Carrying a lower bound's operators from one geometry to the next: two empty orbitals and three lone pairs of selenoformaldehyde with its C–Se bond stretched to 3.65 Å

Selenoformaldehyde (CH₂Se, SMILES C=[Se]), with its C–Se bond stretched from 1.74 to 3.65 Å. It lies in the yz plane. We keep 6 electrons in 5 localized RHF/def2-SVP orbitals, and freeze the other 36. Filled in the mean field: 1 = sp(C), 2 = px(Se), 3 = py(Se). Empty: 4 = pz(Se), 5 = px(C).

Let a_p and b_p remove an up and a down electron from orbital p, and E_pq = a_p†a_q + b_p†b_q. Then H = Σ h_pq E_pq + ½ Σ (pq|rs) (E_pq E_rs − δ_qr E_ps) is defined by these rounded integrals, with h_pq = h_qp and (pq|rs) = (qp|rs) = (rs|pq). Any others are set to zero. That can drop small repulsion integrals, apart from their mean field, which we add to h. With that and the rounding, this H is only a model of the active space. Energies are in millihartree.
h11 = −1699, h22 = −1821, h33 = −1821, h44 = −1843, h55 = −1453, h14 = −35, h25 = 6
(11|11) = 606, (11|22) = 164, (11|33) = 164, (11|44) = 192, (11|55) = 523, (22|22) = 426, (22|33) = 377, (22|44) = 374, (22|55) = 140, (33|33) = 426, (33|44) = 374, (33|55) = 139, (44|44) = 420, (44|55) = 160, (55|55) = 610
(14|14) = 14, (15|15) = 61, (23|23) = 25, (24|24) = 24, (34|34) = 24
(11|14) = −61, (11|25) = 6, (22|14) = 25, (22|25) = −6, (33|14) = 25, (33|25) = −5, (44|14) = 28, (44|25) = −4, (55|14) = −56, (55|25) = 7
(12|15) = 2, (12|24) = 3, (13|34) = 3, (15|45) = −8

E₀ is the lowest energy of this finite-basis H for 6 electrons with total spin 0. ⟨H⟩ is linear in the moments γ_pq = ⟨E_pq⟩ and Γ(pq|rs) = ⟨E_pq E_rs⟩ − δ_qr γ_ps, the spin-free one- and two-electron reduced density matrices (RDMs). As H is real, we can take the state to be real, with γ_pq = γ_qp and Γ(pq|rs) = Γ(rs|pq) = Γ(qp|sr). Minimizing ⟨H⟩ over all values of the moments that meet a chosen set of necessary conditions is a semidefinite program, and gives a lower bound (the variational 2-RDM method, or bootstrap).

Our operators are the excitations E_pq, the triplet excitations M_pq = √6 b_p†a_q, the singlet pairs S_pq = b_q a_p + b_p a_q, the triplet pairs T_pq = √6 a_q a_p, the hole pairs S† and T†, and c_p = √2 a_p and c†. The square roots only clear fractions. Averaging a state over all directions of its spin leaves γ and Γ unchanged, so we always do so, for trial states too. Then γ and Γ determine the averages of our operators' products. Normal ordering gives
⟨E_pq†E_rs⟩ = δ_pr γ_qs + Γ(qp|rs)
⟨M_pq†M_rs⟩ = 3δ_pr γ_qs − Γ(qp|rs) − 2Γ(qs|rp)
⟨T_pq†T_rs⟩ = Γ(pr|qs) − Γ(ps|qr)
For holes, add 2δ_pq w_rs + 2δ_rs w_pq − δ_ps w_rq − δ_rq w_ps to each Γ(pq|rs), where w = δ − γ.

The N-representability conditions that we impose are:
- Sum rules, two for the number of electrons and one for the total spin: Σ γ_pp = 6, Σ_r Γ(pq|rr) = 5γ_pq and Σ_r Γ(pr|rq) = −γ_pq.
- Box bounds: 0 ≤ γ_pp ≤ 2, 0 ≤ Γ(pp|qq) ≤ 4, and any other γ is within ±1 and Γ within ±2.
- ⟨A†A⟩ ≥ 0 for each single operator A above.
- The square O†O has ⟨O†O⟩ ≥ 0 for every real combination O of the operators in a chosen basis, so that their moment matrix ⟨A†B⟩ is positive semidefinite. It has a block for each type of operator, and the constant 1 counts as type E. Complete blocks give the P (S, T), Q (S†, T†) and G (E, M) conditions.

This H is small enough to diagonalize, so we do that first. To make a trial state, we take the main kets of the exact lowest state, and optimize and round their amplitudes. This trial state, which we don't normalize, gives an upper bound. In its kets, pq creates the singlet pair a_p†b_q† + a_q†b_p†, and pp creates a_p†b_p†.
ψ = 20|14 25 33⟩ + 10|15 24 33⟩ + 7|11 25 33⟩ − |25 33 44⟩
Its energy is U ≈ −6527.888. The orbitals hold 1.07, 1.00, 2.00, 0.93 and 1.00 electrons. By the gap we mean U minus the lower bound, and by a gain or loss a rise or fall of the lower bound. We also solve with complete blocks beforehand, and use that bound and E₀ to judge our progress and decide when to stop.

We start from 47 operators, and add 2 by a quick search that, after each solve, takes the candidate with the highest estimated gain per operator. That gives this basis:
Complete blocks: c, c†
Block E: 1, E11, E14, E22, E23, E25, E32, E33, E41, E44, E55
Block M: M11, M14, M22, M23, M32, M33, M41, M44, M55
Block S: S11, S14, S22, S23, S33, S44, S55
Block S†: S11†, S14†, S22†, S23†, S25†, S33†, S44†, S55†
Block T: T14, T23
Block T†: T14†, T23†
The bound is then −6557.52.

At each step we look for single operators or small groups that would rule out the current minimizer, and shortlist them, mainly by cheap estimates that use ψ. We try each candidate by solving again, and keep the one that raises the bound most per operator. Those that we show or work through are picked afterwards: the winner, and a sample that favours large gains and violations. Choices are made before rounding, and ties or very near ties are broken arbitrarily. Gains, losses and computed bounds follow from the rounded gaps, so a very small gain or loss shows as zero. Moments, matrix entries, weights and other diagnostics are each rounded from unrounded values, so they can disagree in the last digits, or show as zero when small. Numbers are computed in floating point unless they are called proved. Proved bounds are rounded outwards, and the windows between them come from the printed numbers. By the minimizer we mean the optimal moments, taken near their analytic centre if they aren't unique.

The dual solution is a certificate: it writes ⟨H⟩ as the bound plus nonnegative terms, such as weighted squares. A term's slack is its value in ψ, so the slacks add up to the gap and show where the bound, or ψ, falls short. In a tight certificate, an operator's square can therefore have a large weight only if the operator nearly annihilates ψ. A certificate's split into squares isn't unique, so squares that we quote in different places can come from different splits. In tables, O combines the new operators, and perhaps some already in the basis, so that its square has a negative average at the minimizer.

Step 1. The gap is 29.63. We try 22 candidates, and show 10.
Terms with most slack, taking at most one from each block: the square of E55 + 0.86 E11 + 0.49 E25 − 2.09 + … with weight 16 has 9; the square of M41 + 0.61 M14 + 0.57 M55 + 0.28 M11 + … with weight 6.0 has 8; 4.0(2 + Γ(12|51)) has 8.
The off-diagonal moments that lower the minimizer's energy most, relative to ψ, are Γ(14|33) = 0.25 (0.55 in ψ; coefficient 50 in ⟨H⟩, counting every term with this moment), Γ(11|25) = −1.02 (0.00 in ψ; coefficient 12 in ⟨H⟩) and Γ(25|55) = −0.64 (0.00 in ψ; coefficient 14 in ⟨H⟩).
add | O | ⟨O†O⟩ | in ψ | gain
E12, E15 | E15 + 0.8 E12 | −3.6 | 0.89 | 9.87
E21, E51 | E51 + 0.8 E21 | −2.5 | 1.0 | 6.52
E51, E54 | E51 − 0.6 E54 | −0.39 | 0.19 | 4.59
E52 | E55 + 0.8 E52 − 0.6 E22 + 0.6 E41 | −1.1 | 1.8 | 6.63
E53 | E23 − 0.9 E53 | −1.8 | 1.8 | 1.00
M25 | M25 − 0.8 M11 | −6.4 | 2.2 | 10.51
M52 | M52 − 0.8 M11 | −5.8 | 2.2 | 9.42
S12†, S15† | S15† + 0.8 S12† | −3.3 | 0.89 | 9.42
S12†, S15†, S24† | S15† + 0.8 S12† + 0.6 S24† | −5.4 | 0.61 | 10.94
S35† | S23† − 0.9 S35† | −3.0 | 0 | 3.25
We keep M25, which moves an electron from px(C) to px(Se) and flips its spin. The new certificate has M25 in the square of M25 − 0.36 M55 − 0.34 M11 − 0.27 M22, with weight 3.0, and its cross terms with M25 supply all of the coefficient 4 of Γ(12|51) in ⟨H⟩.

Steps 2 and 3, showing only what we keep:
step | gap | add | O | ⟨O†O⟩ | in ψ | gain
2 | 19.12 | S15†, S24†, S45† | S24† + 0.9 S15† − 0.5 S45† | −2.0 | 0.40 | 10.82
3 | 8.30 | S25 | S55 + 0.3 S25 | −0.18 | 0.14 | 1.14

With 5 operators added, the gap is 7.16. We stop here, and accept this gap against the 2.312 that complete blocks would leave. We try removing each operator in turn, and drop 26 that add little. We keep these, with a gap of 7.29:
Block E: 1, E11, E14, E22, E25, E41, E44, E55
Block M: M11, M14, M25, M44, M55
Block S: S11, S14, S25, S44, S55
Block S†: all but S12†, S13†, S23†, S34† and S35†

The sum-of-squares certificate for the conditions that we chose, rounded to rational numbers and verified in exact arithmetic, proves E₀ ≥ −6535.18. These are some of its main squares:
weight | operator | slack
317 | E11 + 0.81 E55 − 0.23 E14 − 1.82 + … | 0.7
8.8 | S33† + 0.71 S22† + 0.68 S44† + 0.17 S14† | 0.3
4.1 | S11 − 0.46 S14 + 0.22 S44 − 0.05 S25 | 0.01
3.3 | S44† + 0.52 S22† + 0.4 S11† + 0.35 S55† + … | 0.1
To see why E55 and the constant go together, note that E55|14 25 33⟩ = |14 25 33⟩. So this ket of ψ is annihilated by E55 − 1. Its square averages to 0 in ψ, against 1.0 for E55 alone.
Note that S44†|11 25 33⟩ = −S14†|14 25 33⟩. These kets have amplitudes 7 and 20 in ψ, so they cancel in S44† + 0.35 S14†. Its square averages to 0.019 in ψ, against 0.30 for S44† alone.
Note that S11|11 25 33⟩ = S14|14 25 33⟩. These kets have amplitudes 7 and 20 in ψ, so they cancel in S11 − 0.35 S14. Its square averages to 0.019 in ψ, against 0.30 for S11 alone.

With the trial state, we have proved −6535.18 ≤ E₀ ≤ −6527.88, a window of 7.30. Our earlier diagonalization gave E₀ ≈ −6528.63, so the lower bound is off by 6.55 and the upper by 0.75.

The next geometry: two empty orbitals and three lone pairs of selenoformaldehyde with its C–Se bond stretched to 3.00 Å. We number each geometry's orbitals to match the last as well as we can, by their names, integrals and mean-field density, and carry each operator over by those numbers. H now has these integrals:
h11 = −1891, h22 = −1880, h33 = −1880, h44 = −1897, h55 = −1568, h14 = −68, h25 = 15
(11|11) = 585, (11|22) = 209, (11|33) = 208, (11|44) = 270, (11|55) = 509, (22|22) = 420, (22|33) = 373, (22|44) = 365, (22|55) = 170, (33|33) = 423, (33|44) = 366, (33|55) = 168, (44|44) = 407, (44|55) = 219, (55|55) = 607
(12|12) = 2, (13|13) = 2, (14|14) = 46, (15|15) = 58, (23|23) = 24, (24|24) = 23, (25|25) = 3, (34|34) = 23, (45|45) = 5
(11|14) = −98, (11|25) = 20, (22|14) = 44, (22|25) = −20, (33|14) = 45, (33|25) = −16, (44|14) = 37, (44|25) = −12, (55|14) = −98, (55|25) = 27
(12|15) = 6, (12|24) = 6, (12|45) = −2, (13|34) = 6, (14|25) = −9, (15|45) = −16, (23|35) = −2, (24|45) = −2

As before, we first diagonalize H, solve with complete blocks, and make a trial state:
ψ = 50|14 25 33⟩ + 41|11 25 33⟩ + 27|11 22 33⟩ + 23|15 24 33⟩ + 9|14 22 33⟩ − 7|25 33 44⟩ − 4|11 33 55⟩ − 3|14 33 55⟩ − 3|22 33 44⟩
Its energy is U ≈ −6829.717. The orbitals hold 1.34, 1.07, 2.00, 0.66 and 0.93 electrons.

With the same 28 operators, the bound is −6874.7 and the gap is 45.0. This is what removing some of them would lose, for the last H and for this one:
operator | loss before | loss now
E14 | 85.5 | 157.7
M14 | 5.98 | 17.7
S11 | 5.53 | 7.8
S55 | 7.45 | 13.7
S14† | 25.6 | 54.1
S25† | 1.21 | 11.3

If a square averages to −v at the minimizer, forcing it up to zero should raise the bound by about kv²/2, where k is its stiffness. A new operator often gains more than that, since it allows other squares too. One extra solve gives the stiffness of every square: 1/k = gᵀ(∇²Φ)⁻¹g, where g is the gradient of that average with respect to the independent moments, and Φ = −μ Σ log det is the interior-point solver's barrier, summed over the blocks and scalar inequalities, at the central path's point with μ = gap/200. These estimates can be a poor guide, so we leave them out at steps where box bounds account for much of the gap, and out of a step's table, or its set of worked examples, if that has an estimate far above the gap.

Step 1. The gap is 45.0. We try 22 candidates, and show 9.
Slack in each block or other part of the certificate, leaving out any that rounds to zero: box bounds 8.0, single operators 4.3, E 13.2, M 8.6, S 1.4, S† 9.5.
(a) The minimizer has Γ(14|25) = 1.54 (0.29 in ψ; coefficient −18 in ⟨H⟩), γ11 = 1.39, γ44 = 0.65, Γ(11|55) = 1.14, Γ(15|24) = 0, Γ(15|51) = −0.81, Γ(22|44) = 0.60 and Γ(24|42) = −0.60. For O = M24 + 0.8 M51,
⟨O†O⟩ = [3γ44 − 2Γ(22|44) − Γ(24|42)] + 0.64[3γ11 − 2Γ(11|55) − Γ(15|51)] − 1.6[2Γ(14|25) + Γ(15|24)] = 1.35 + 1.73 − 4.93 = −1.85, against 2.0 in ψ.
Adding M24 and M51 would give the enlarged matrix the lowest eigenvalue −1.1, whose eigenvector's square has stiffness 0.12, which suggests a gain of 0.1. They gain 0.0. The new minimizer satisfies this square mainly by moving Γ(15|24) from 0 to −1.58.
(b) The minimizer has Γ(14|25) = 1.54 (0.29 in ψ; coefficient −18 in ⟨H⟩). For A = E14, B = E52 and C = E11,
⟨A†A⟩ = γ44 + Γ(14|41) = 1.07
⟨A†B⟩ = Γ(14|25) = 1.54, ⟨B†B⟩ = γ22 + Γ(25|52) = 1.88
⟨A†C⟩ = γ14 + Γ(11|14) = 1.22, ⟨B†C⟩ = Γ(11|25) = 0.20, ⟨C†C⟩ = γ11 + Γ(11|11) = 2.25
So O = A − 0.6B − 0.4C has ⟨O†O⟩ = −0.62, against 1.0 in ψ.
Adding E52 would give eigenvalue −0.47 and stiffness 60, so we expect 6.6. It gains 9.0.
(c) The minimizer has Γ(15|42) = −2 (0.00 in ψ; coefficient 0 in ⟨H⟩) and Γ(12|45) = 1.84 (0.00 in ψ; coefficient −4 in ⟨H⟩). For A = T14† and B = T25†,
⟨A†A⟩ = 6 − 3γ11 − 3γ44 + Γ(11|44) − Γ(14|41) = 0
⟨A†B⟩ = Γ(12|45) − Γ(15|42) = 3.84, ⟨B†B⟩ = 6 − 3γ22 − 3γ55 + Γ(22|55) − Γ(25|52) = 0.04
So O = A − B has ⟨O†O⟩ = −7.6, against 0.53 in ψ.
Adding T14† and T25† would give eigenvalue −3.8 and stiffness 8.4, so we expect 61, except that a gain can't exceed the gap. They gain 7.6.
Gains from other candidates: M15, M24 and M51 → 0.9; M52 → 0.0; S15 and S45 → 5.8; S12† → 0.6; T14 and T25 → 7.3; T15† and T45† → 0.2.
We keep E52, which moves an electron from px(Se) to px(C). The new certificate has E52 in the square of E11 + 0.75 E55 + 0.05 E52 − 1.77 + …, with weight 236, and its cross terms with E52 supply 22 of the coefficient 40 of Γ(11|25) in ⟨H⟩.

Step 2. The gap is 36.0. We try 22 candidates, and show 9.
Terms with most slack: 2.9(2 + Γ(15|42)) has 6; the square of M25 + 0.46 M14 − 0.27 M11 + 0.25 M55 + … with weight 11 has 5.
Off the diagonal, the energy is lowered most by Γ(25|33) = 0.97 (0.48 in ψ; coefficient −32 in ⟨H⟩), Γ(15|54) = 0.36 (0.06 in ψ; coefficient −32 in ⟨H⟩), Γ(22|25) = 0.53 (0.31 in ψ; coefficient −40 in ⟨H⟩) and Γ(14|25) = 0.78 (0.29 in ψ; coefficient −18 in ⟨H⟩).
add | lowest eigenvector of the enlarged matrix | eigenvalue −v | eigenvector's square in ψ | k | kv²/2 | gain
E12, E54 | 0.7 E54 − 0.7 E12 | −1.4 | 0.92 | 19 | 19 | 4.9
E42, E51 | 0.7 E51 + 0.7 E42 | −1.3 | 0.42 | 23 | 19 | 5.0
M33 | 0.7 M14 − 0.6 M33 + 0.2 M55 + 0.2 M25 + … | −0.21 | 0.13 | 0.081 | <0.1 | 0.0
M41 | 0.6 M25 − 0.5 M44 + 0.4 M41 − 0.4 M14 + … | −0.13 | 0.21 | 0.081 | <0.1 | 0.3
S15, S24, S45 | 0.7 S15 − 0.6 S45 + 0.4 S24 | −0.42 | 0.025 | 160 | 14 | 13.5
S15, S45 | 0.8 S15 − 0.6 S45 | −0.34 | 0.030 | 210 | 12 | 10.9
S12† | 0.6 S15† + 0.6 S12† + 0.5 S24† − 0.3 S45† | −0.41 | 0.11 | 0.40 | <0.1 | 1.4
T14, T25 | 0.7 T14 − 0.7 T25 | −3.8 | 0.27 | 8.8 | 64 | 7.6
T14†, T25† | 0.7 T14† − 0.7 T25† | −4.0 | 0.27 | 11 | 88 | 7.9
We keep S15 and S45.

Step 3. The gap is 25.08. We try 19 candidates, and show 10.
Slack by part: box bounds 8.0, single operators 2.0, E 4.4, M 5.7, S 1.1, S† 3.9.
Terms with most slack: the square of M25 − 0.46 M11 + 0.16 M14 + 0.07 M55 + … with weight 9.3 has 5; 2.5(2 − Γ(12|45)) has 5; the square of E11 − 0.7 E14 − 0.52 E55 − 0.48 E25 + … with weight 14 has 3.4.
Off the diagonal, the energy is lowered most by Γ(25|33) = 0.83 (0.48 in ψ; coefficient −32 in ⟨H⟩), Γ(22|25) = 0.53 (0.31 in ψ; coefficient −40 in ⟨H⟩) and Γ(14|33) = 0.86 (0.96 in ψ; coefficient 90 in ⟨H⟩).
add | O | ⟨O†O⟩ | in ψ | gain
E15, E24 | E15 + E24 | −4.0 | 0.02 | 7.58
E42, E51 | E42 + E51 | −2.7 | 0.84 | 5.07
M12, M54 | M12 − M54 | −3.0 | 0.87 | 4.03
M15, M24 | M15 + M24 | −1.5 | 2.6 | 1.30
M41 | M14 + 0.8 M44 + 0.7 M25 − 0.5 M41 + 0.3 M55 | −0.20 | 0.59 | 0.16
S22 | S44 + 0.8 S22 − 0.7 S25 | −0.64 | 0.32 | 0.96
S24 | S24 − 0.3 S45 | −0.10 | 0.040 | 2.60
S12† | S15† + 0.8 S24† + 0.7 S12† | −0.62 | 0.035 | 3.29
T14, T25 | T14 − T25 | −7.5 | 0.53 | 7.44
T14†, T25† | T14† − T25† | −7.8 | 0.53 | 7.96
We keep T14† and T25†. The new certificate has T14† in the square of T14† − 0.16 T25†, with weight 6.3, and its cross terms with T14† supply −2.0 of the coefficient −4 of Γ(12|45) in ⟨H⟩.

With 5 operators added, the gap is 17.12. We stop here, and accept this gap against the 6.90 that complete blocks would leave. We try removing each operator in turn, and drop M44, M55, S15†, S24† and S45†, which add little. The gap is then 17.64.

The sum-of-squares certificate for the conditions that we chose, rounded to rational numbers and verified in exact arithmetic, proves E₀ ≥ −6847.36. These are some of its main squares:
weight | operator | slack
244 | E11 + 0.86 E55 − 0.48 E14 − 1.96 + … | 0.8
41 | S15 − 0.54 S45 | 0.5
36 | E55 + 0.32 E25 + 0.14 E22 − 1.03 + … | 2.7
8.3 | S33† + 0.72 S22† + 0.68 S44† + 0.36 S14† + … | 1.8
Note that E55|14 25 33⟩ = |14 25 33⟩. So this ket of ψ is annihilated by E55 − 1. Its square averages to 0.078 in ψ, against 0.93 for E55 alone.

With the trial state, we have proved −6847.36 ≤ E₀ ≤ −6829.71, a window of 17.65. Our earlier diagonalization gave E₀ ≈ −6830.59, so the lower bound is off by 16.77 and the upper by 0.88.

Here is a summary, with the gap that each H has if we give it the final basis, or complete blocks:
C–Se in Å | gap at first | added | dropped | kept | gap then | with the final basis | with complete blocks
3.65 | 29.63 | 5 | 26 | 28 | 7.29 | 7.59 | 2.312
3 | 45.0 | 5 | 5 | 28 | 17.64 | 17.64 | 6.90